Effective mass along ∇x from the ground state's density, in a square lattice with plane group p4

In the infinite continuum, H = −∇² + (∇²√ρ)/√ρ has ground state √ρ, where

ρ = 1 + 0.15 C₁ + 0.3 C₂
C₁ = cos(2x + y) + cos(x − 2y)
C₂ = cos(2x − y) + cos(x + 2y)

For small k along ∇x the lowest band is φ|k|². Bound φ = m/m*, which is also a mean-field condensate's superfluid fraction at this density.

Bounds are rounded outwards (lower ones down, upper ones up). Percentages come from the printed numbers.

For periodic u, the state √ρ exp(iκ(x + u)) has energy κ²J, where J = ⟨ρ|∇(x + u)|²⟩ is a mean over the cell. The best u is exact to order κ², so φ = min J. Term by term, 0.1 ≤ ρ ≤ 1.9, so φ ≥ 0.1. By Cauchy–Schwarz, any conserved current also gives a lower bound. A uniform one gives φ ≥ 1/⟨1/ρ⟩ ≥ 0.84, and straight streamlines (Leggett) the mean of each line's harmonic mean, φ ≥ 0.86. At fixed x, ρ averages to 1, so no u(x) improves on φ ≤ 1.

Any u has a residual r = ∇·ρ∇(x + u), and correcting it would lower J by exactly ⟨r (−∇·ρ∇)⁻¹ r⟩. Replacing ρ there by its extremes puts the minimum between J − R/0.1 and J − R/1.9, where R = ⟨r (−∇²)⁻¹ r⟩. These 20 waves are needed, with −∇²f = tf:

wave | t | mean square
f₁ = sin(2x + y) | 5 | 1/2
f₂ = sin(2x − y) | 5 | 1/2
f₃ = sin(x + 2y) | 5 | 1/2
f₄ = sin(x − 2y) | 5 | 1/2
f₅ = sin(x + y) | 2 | 1/2
f₆ = sin(x − y) | 2 | 1/2
f₇ = sin 2x | 4 | 1/2
f₈ = sin 2y | 4 | 1/2
f₉ = sin(3x + y) | 10 | 1/2
f₁₀ = sin(3x − y) | 10 | 1/2
f₁₁ = sin(x + 3y) | 10 | 1/2
f₁₂ = sin(x − 3y) | 10 | 1/2
f₁₃ = sin 4x | 16 | 1/2
f₁₄ = sin 4y | 16 | 1/2
f₁₅ = sin(3x + 3y) | 18 | 1/2
f₁₆ = sin(3x − 3y) | 18 | 1/2
f₁₇ = sin(4x + 2y) | 20 | 1/2
f₁₈ = sin(4x − 2y) | 20 | 1/2
f₁₉ = sin(2x + 4y) | 20 | 1/2
f₂₀ = sin(2x − 4y) | 20 | 1/2

∇x·∇C₁ = −2 f₁ − f₄ and ∇x·∇C₂ = −2 f₂ − f₃. So u = 0 has r = −0.3 f₁ − 0.6 f₂ − 0.3 f₃ − 0.15 f₄ and R = 0.3²×(1/2)/5 + 0.6²×(1/2)/5 + 0.3²×(1/2)/5 + 0.15²×(1/2)/5 ≈ 0.05625, giving 0.437 ≤ φ ≤ 0.971, which gains nothing from below. Next vary u in f₁, f₂, f₃ and f₄.

−∇·(C₁∇f₁) = (5/2) f₁₀ + (5/2) f₁₁ + 5 f₁₇
−∇·(C₂∇f₁) = (1/2) f₆ + f₈ + 4 f₁₃ + (9/2) f₁₅
−∇·(C₁∇f₂) = (1/2) f₅ − f₈ + 4 f₁₃ + (9/2) f₁₆
−∇·(C₂∇f₂) = (5/2) f₉ + (5/2) f₁₂ + 5 f₁₈
−∇·(C₁∇f₃) = −(1/2) f₆ + f₇ + 4 f₁₄ + (9/2) f₁₅
−∇·(C₂∇f₃) = (5/2) f₉ − (5/2) f₁₂ + 5 f₁₉
−∇·(C₁∇f₄) = (5/2) f₁₀ − (5/2) f₁₁ + 5 f₂₀
−∇·(C₂∇f₄) = −(1/2) f₅ + f₇ − 4 f₁₄ + (9/2) f₁₆

With coefficients c₁, c₂, c₃ and c₄, J = 1 + 0.3 c₁ + 0.6 c₂ + 0.3 c₃ + 0.15 c₄ + 2.5 c₁² + 2.5 c₂² + 2.5 c₃² + 2.5 c₄². Near its minimum, u = −0.06 f₁ − 0.12 f₂ − 0.06 f₃ − 0.03 f₄ has J ≈ 0.9438 and
r = 0.0045 f₅ + 0.0045 f₆ + 0.018 f₇ + 0.135 f₉ + 0.03375 f₁₀ + 0.01125 f₁₁ + 0.045 f₁₂ + 0.144 f₁₃ + 0.1215 f₁₅ + 0.1215 f₁₆ + 0.045 f₁₇ + 0.18 f₁₈ + 0.09 f₁₉ + 0.0225 f₂₀.
Then R ≈ 0.00367 (its largest parts being 25% from f₉, 22% from f₁₈ and 18% from f₁₃), so 0.907 ≤ φ ≤ 0.942. The best u has the symmetry of ∇x·∇ρ, and all such waves up to a cutoff give:

symmetrized waves in u | J ≤ | φ ≥ | φ ≤ | width/(1 − φ) | time
10 with t ≤ 5 | 0.944 | 0.907 | 0.942 | 57% | 1 ms
22 with t ≤ 13 | 0.943 | 0.915 | 0.942 | 44% | 3 ms
50 with t ≤ 32 | 0.9393 | 0.9369 | 0.9392 | 3.8% | 1 ms
112 with t ≤ 72 | 0.93892 | 0.93865 | 0.93891 | 0.43% | 5 ms
248 with t ≤ 157 | 0.938862 | 0.938845 | 0.938861 | 0.026% | 17 ms
422 with t ≤ 265 | 0.9388579 | 0.9388563 | 0.9388578 | 0.0025% | 28 ms

So 1.0651240 ≤ m*/m ≤ 1.0651258. Second order in ρ − 1 gives 1 − 0.05625, which is provably too high, by about 8.0% of 1 − φ.

Changing the modulation gives:

ρ | second order | certified φ
1 + 0.075 C₁ + 0.15 C₂ | 0.9859 | [0.9856, 0.9857]
1 + 0.3 C₂ | 0.9550 | [0.9526, 0.9527]
1 + 0.15 C₁ | 0.9888 | [0.9886, 0.9887]